Moment bounds for ions of spin 1/2 and 1 joined by a ligand at 95°

The cluster has five orbitals and seven electrons, with model parameters in eV:
- ion A: orbital d₁ at ε = −2; U = 5
- ligand L: orbitals x and y at ε = −6; U = 3, J = 0.6
- ion B: orbitals d₁ and d₂ at ε = −5.4; U = 5, J = 0.8
Each atom has Σ εᵢnᵢ + U Σ nᵢ↑nᵢ↓, plus Kanamori's (U − 5J/2)nᵢnⱼ − 2J Sᵢ·Sⱼ + J(c†ᵢ↑c†ᵢ↓cⱼ↓cⱼ↑ + h.c.) for each pair of its orbitals. The hopping −t Σσ (c†ᵢσ cⱼσ + h.c.) has t = 0.88 for A(d₁)–L(x); t = −0.88 for B(d₁)–L(x); t = 0.81 for A(d₁)–L(y) and B(d₁)–L(y).

E(S) is this finite model's lowest energy with total spin S, measured from −22.2 eV, the rounded minimum without hopping. Do high-degree operators on single atoms or bilinears between atoms give the better lower bound?

Bounds are rounded outwards (lower ones down, upper ones up). Gaps and percentages come from the printed numbers, and those marked ≤ are rounded up.

Writing n(s) for n electrons with spin s, the interacting atoms have these lowest energies at and near their fillings:
- A: 0(0) at 0; 1(1/2) at −2; 2(0) at 1
- L: 2(0) at −9.6; 2(1) at −10.8; 3(1/2) at −12; 4(0) at −12
- B: 1(1/2) at −5.4; 2(0) at −6.6; 2(1) at −8.2; 3(1/2) at −5.2

Without hopping, a lowest state has 1(1/2) on A, 4(0) on L and 2(1) on B, at −2 − 12 − 8.2. With it, numerical eigenvectors give E(1/2) ≤ −0.81907 and E(3/2) ≤ −0.82446. For certified lower bounds we minimize ⟨H⟩ over symmetric moments that make ⟨X†Y⟩ positive semidefinite for X and Y in one list for the whole cluster, in a state annihilated by Σnᵢ − 7, by the total Sᶻ − S and S⁺, and by operators that lead to an impossible sector. The list always has 1, c, c† and the bilinears within each atom.

One route adds the bilinears between atoms, which gives the D, Q and G conditions. The other makes each interacting atom's density matrix positive, and adds the spin-½ parts of its cubic operators c†cc and quintic ones c†c†ccc, with adjoints, in which just one orbital, a hopping one, appears an odd number of times. For example, with L's orbitals numbered in order, the commutator of c₁↑ with that atom's energy is −6c₁↑ + 3n₁↓c₁↑ + 1.2n₂↑c₁↑ + 1.8n₂↓c₁↑ − 0.6S⁻₂c₁↓ + 0.6c†₁↓c₂↓c₂↑. Spin dressing adds Sᶻc↑ + S⁻c↓, with an ion's spin and another atom's hopping electron.

constraints | moments for each S | seconds | E(1/2) ≥ | E(3/2) ≥ | gap/|E(1/2)|
atomic density matrices | 127, 127 | 0.1 | −1.005 | −0.8365 | 23%
those + cubic | 277, 277 | 0.4 | −0.8945 | −0.82447 | 9.2%
those + cubic + quintic | 549, 549 | 1.1 | −0.8877 | −0.82447 | 8.4%
DQG | 273, 273 | 0.3 | −0.81908 | −0.82447 | ≤0.01%
DQG + atomic density matrices | 285, 285 | 0.4 | −0.81908 | −0.82447 | ≤0.01%
both routes | 645, 645 | 2.7 | −0.81908 | −0.82447 | ≤0.01%
both + spin dressing | 847, 847 | 3.9 | −0.81908 | −0.82447 | ≤0.01%

For the doublet, which hopping takes down to −0.819 eV, DQG ends within 0.01 meV, while the atomic route leaves 68.63 meV. The trial states put the doublet 5.39 meV above the quartet, and the table proves at least 5.38 meV. These are some uncertified optimal moments for S = 1/2, each rounded on its own, where a hop is Σσ (c†c + h.c.).

mean of | first row | with cubic | DQG | last row | trial state, symmetrized
electrons in A(d₁) | 1.000 | 1.044 | 1.101 | 1.101 | 1.101
electrons in L(x) | 1.725 | 1.858 | 1.888 | 1.888 | 1.888
electrons in L(y) | 1.948 | 1.883 | 1.910 | 1.910 | 1.910
electrons in B(d₁) | 1.000 | 1.067 | 1.101 | 1.101 | 1.101
electrons in B(d₂) | 1.328 | 1.147 | 1.000 | 1.000 | 1.000
spin squared on A | 0.750 | 0.717 | 0.674 | 0.674 | 0.674
spin squared on B | 1.590 | 1.731 | 1.873 | 1.873 | 1.873
hop A(d₁)–L(x) | 0.953 | 0.537 | 0.454 | 0.454 | 0.454
hop A(d₁)–L(y) | 0.192 | 0.474 | 0.397 | 0.397 | 0.397
hop L(x)–B(d₁) | −0.952 | −0.512 | −0.454 | −0.454 | −0.454
hop L(y)–B(d₁) | 0.192 | 0.451 | 0.397 | 0.397 | 0.397
spin product of A and B | −0.718 | −0.778 | −0.852 | −0.852 | −0.852

Scaling every hopping changes the comparison as follows, leaving out S = 3/2 (within 1 meV throughout).

S | factor | E(S) ≤ | with cubic | gap | DQG | gap
1/2 | 0.25 | −0.058884 | −0.05931 | 0.72% | −0.058886 | ≤0.01%
1/2 | 0.5 | −0.22774 | −0.2343 | 2.9% | −0.22775 | ≤0.01%
1/2 | 2 | −2.56222 | −3.017 | 18% | −2.56239 | ≤0.01%
1/2 | 4 | −8.72564 | −8.885 | 1.8% | −8.72578 | ≤0.01%